Inner projections for two electrons on a sphere

Two electrons on the surface of a sphere in ℝ³ have H = −½(∇₁² + ∇₂²) + V, with V = 2/r along the chord r, for unit radius. For a radius of 2 bohr the energy is E/4 hartree. E is the second level of symmetry ³D°, whose states are functions of r times (x₁y₂ − x₂y₁)(z₁ + z₂) + (x₁z₂ − x₂z₁)(y₁ + y₂).

Bounds are rounded outwards (lower ones down, upper ones up). Gaps come from the printed numbers.

Write the state as f(r) times the free state with orbital momenta 1 and 2. On f, H = 4 + K + V, and means ⟨…⟩ have the weight r³(4 − r²)² on [0, 2]. Here Krᵏ = ¼k(k + 8) rᵏ − k(k + 2) rᵏ⁻², so Kr = −3/r + (9/4)r and Kr² = −8 + 5r². Its levels are 0, 5, 12, 21, … ⟨Krᵏ⟩ = 0 and ⟨r⟩ = 128/105 give ⟨r⁻¹⟩ = 32/35, ⟨r²⟩ = 8/5, ⟨r³⟩ = 512/231, ⟨r⁴⟩ = 16/5 and ⟨r⁵⟩ = 2048/429.

Schwarz's inequality gives V ≥ |g⟩⟨g|/⟨g²/V⟩ for any g. Choosing g = (K − ε)f makes this weaker repulsion solvable: it lifts as many of K's levels above ε as the quadratic form G = ⟨fg⟩ + ⟨g²/V⟩ has negative directions. Try f = 1 − (5/8)r², with Kf = 5 − (25/8)r² and 1/V = r/2:
⟨f²⟩ = ⟨1 − (5/4)r² + (25/64)r⁴⟩ = 1 − 2 + 5/4 = 1/4
⟨rf²⟩ = ⟨r − (5/4)r³ + (25/64)r⁵⟩ = 128/105 − 640/231 + 800/429 = 224/715.
So G = (112/715)(ε − 5)² − (1/4)(ε − 5), negative from 5.000 to 6.596. Hence E − 4 ≥ 6.595.

At ε = 6.967, one of two levels must be lifted:
f = 1 + 1.42r − 1.65r²
g = −4.26/r + 6.233 − 6.69814r + 3.24555r²
⟨fg⟩ ≈ ⟨−4.26/r + 0.1838 + 9.18172r − 16.550259r² + 15.660612r³ − 5.3551575r⁴⟩ ≈ −1.42405
⟨g²/V⟩ ≈ ⟨9.0738/r − 26.55258 + 47.959221r − 55.57555r² + 42.662053r³ − 21.739148r⁴ + 5.2667974r⁵⟩ ≈ 1.42333.
G ≈ −0.00072 < 0, so E − 4 ≥ 6.967. Bazley's projection on 2, 3, 4, 8 and 16 of K's eigenfunctions gives 6.764, 6.924, 6.964, 6.9935 and 6.99830.

Building f from the first n of 1, r, r², …, with Rayleigh–Ritz in the same, encloses E − 4. Gaps are relative to V's shift of this level, about 2.00.
n | lower | upper | gap | time
3 | 6.967 | 7.005 | 1.9% | 10 ms
4 | 6.999084 | 6.999160 | 0.0038% | 10 ms
6 | 6.999152574 | 6.999152590 | 8.0×10⁻⁷% | 20 ms
So 10.999152574 ≤ E ≤ 10.999152590.